Stability against breakup of charges (+3, −2, −2, +3, −2) of masses (∞, 10, 3, 1.5, 1)

Five point charges move in continuous three-dimensional space, with H = Σ pᵢ²/2mᵢ + Σᵢ<ⱼ qᵢqⱼ/rᵢⱼ and ħ = 1. Particles 1 to 5 have charges +3, −2, −2, +3, −2 and masses ∞, 10, 3, 1.5, 1. E is the bottom of the spectrum. Labels such as 12 name groups of particles. Is there a bound state, and by how much?

All bounds are rounded outwards (lower ones down, upper ones up). Percentages come from the printed numbers and, except the first trial function's, are rounded down.

By the HVZ theorem the continuum starts at the lowest breakup into two fragments. A trial energy proves binding only against lower bounds on those. A fragment with no attraction counts as 0, and a pair with attraction −g/r and ν = 1/mᵢ + 1/mⱼ has −g²/(2ν). Triples are bounded below by a verified local energy (Barta) or by their pairs, and quadruples by a splitting into triples. Upper bounds come from Gaussians or from their own breakups. Rounded outwards:
12: g = 6, ν = 0.1, energy −180
13: g = 6, ν = 1/3, energy −54
15: g = 6, ν = 1, energy −18
24: g = 6, ν = 23/30, energy [−23.479, −23.478]
34: g = 6, ν = 1, energy −18
45: g = 6, ν = 5/3, energy −10.8
123: [−187.108, −186.739], at least 3.7% below its pair 12
124: [−180.236, −180.000], not shown to be below its pair 12
125: [−182.367, −182.024], at least 1.1% below its pair 12
134: [−54.088, −54.000], not shown to be below its pair 13
135: [−56.459, −56.310], at least 4.2% below its pair 13
145: [−18.035, −18.000], not shown to be below its pair 15
234: [−28.781, −28.655], at least 22% below its pair 24
245: [−25.474, −25.405], at least 8.2% below its pair 24
345: [−20.104, −20.056], at least 11% below its pair 34
1234: [−199.764, −198.000]
1235: [−187.595, −186.739]
1245: [−191.098, −190.800]
1345: [−65.168, −64.800]
2345: [−29.634, −28.655]

The breakups are:
fragments | their charges | energy
345 + 12 | −1, +1 | [−200.104, −200.056]
125 + 34 | −1, +1 | [−200.367, −200.024]
1234 + 5 | +2, −2 | [−199.764, −198.000]
123 + 45 | −1, +1 | [−197.908, −197.539]
1245 + 3 | +2, −2 | [−191.098, −190.800]
1235 + 4 | −3, +3 | [−187.595, −186.739]
124 + 35 | +4, −4 | [−180.236, −180.000]
135 + 24 | −1, +1 | [−79.938, −79.788]
245 + 13 | −1, +1 | [−79.474, −79.405]
1345 + 2 | +2, −2 | [−65.168, −64.800]
134 + 25 | +4, −4 | [−54.088, −54.000]
234 + 15 | −1, +1 | [−46.781, −46.655]
2345 + 1 | −3, +3 | [−29.634, −28.655]
145 + 23 | +4, −4 | [−18.035, −18.000]
235 + 14 | −6, +6 | 0
The threshold is in [−200.367, −200.056]. If the lowest breakup has oppositely charged fragments, their 1/r tail binds them. Here every breakup is of that type. So the system is bound whatever a trial function gives.

A first trial function is exp(−Σ aᵢⱼrᵢⱼ²), with a₁₂ = 1000, a₁₃ = 0.62, a₁₅ = 1.3, a₂₄ = 0.12, a₃₄ = 9.9, a₄₅ = 0.31 and the rest zero. Its kinetic energy is (3/2)Σaν ≈ (3/2)(1000 × 0.1 + 0.62 × 1/3 + 1.3 × 1 + 0.12 × 23/30 + 9.9 × 1 + 0.31 × 5/3) ≈ 168.0. Each ⟨1/r⟩ is √(8/(πΩ)), where Ω is the pair's resistance in a network of conductances aᵢⱼ: Ω₁₂ = 9.999×10⁻⁴, Ω₁₃ = 1.024, Ω₁₄ = 1.048, Ω₁₅ = 0.6600, Ω₂₃ = 1.024, Ω₂₄ = 1.049, Ω₂₅ = 0.6609, Ω₃₄ = 0.09870, Ω₃₅ = 1.304, Ω₄₅ = 1.305. The potential energy is −6 × 50.47 − 6 × 1.577 + 9 × 1.559 − 6 × 1.964 + 4 × 1.577 − 6 × 1.558 + 4 × 1.963 − 6 × 5.079 + 4 × 1.397 − 6 × 1.397 ≈ −338.5. The total, about −170.5, is 15% short of −200.367.

Sums of such Gaussians, with every aᵢⱼ locally optimized as a random search adds terms, under a growing cap on their widths, give in ball arithmetic the upper bounds U. Margins are relative, and rounded down.
Gaussians | U | margin below −200.367 | below −200.056 (no proof) | seconds
1 | −170.5 | −15.0% | −14.8% | 0.03
4 | −198.2 | −1.09% | −0.928% | 0.1
12 | −200.5 | 0.0663% | 0.221% | 0.5
35 | −201.423 | 0.527% | 0.683% | 1.3
100 | −201.840 | 0.735% | 0.891% | 3.8
300 | −201.925 | 0.777% | 0.934% | 23

U first passes −200.367 with 12 Gaussians. The system is bound, by at least 1.55. A separate splitting of H into triples gives E ≥ −209.27, so the binding energy is at most 9.22.

In the last trial state (⟨1/r⟩ is rounded so as to raise the energy, and ⟨r⟩ is uncertified):
pairs | qᵢqⱼ | ⟨1/r⟩ | ⟨r⟩ | ⟨r⟩ of the pair alone
12 | −6 | 59.888 | 0.0251 | 0.0250
13 | −6 | 3.8637 | 0.447 | 0.0833
14 | +9 | 2.4555 | 0.533 | –
15 | −6 | 2.4053 | 0.581 | 0.250
23 | +4 | 3.7587 | 0.448 | –
24 | −6 | 2.4577 | 0.533 | 0.192
25 | +4 | 2.3952 | 0.581 | –
34 | −6 | 5.2283 | 0.302 | 0.250
35 | +4 | 2.1364 | 0.622 | –
45 | −6 | 2.6743 | 0.573 | 0.417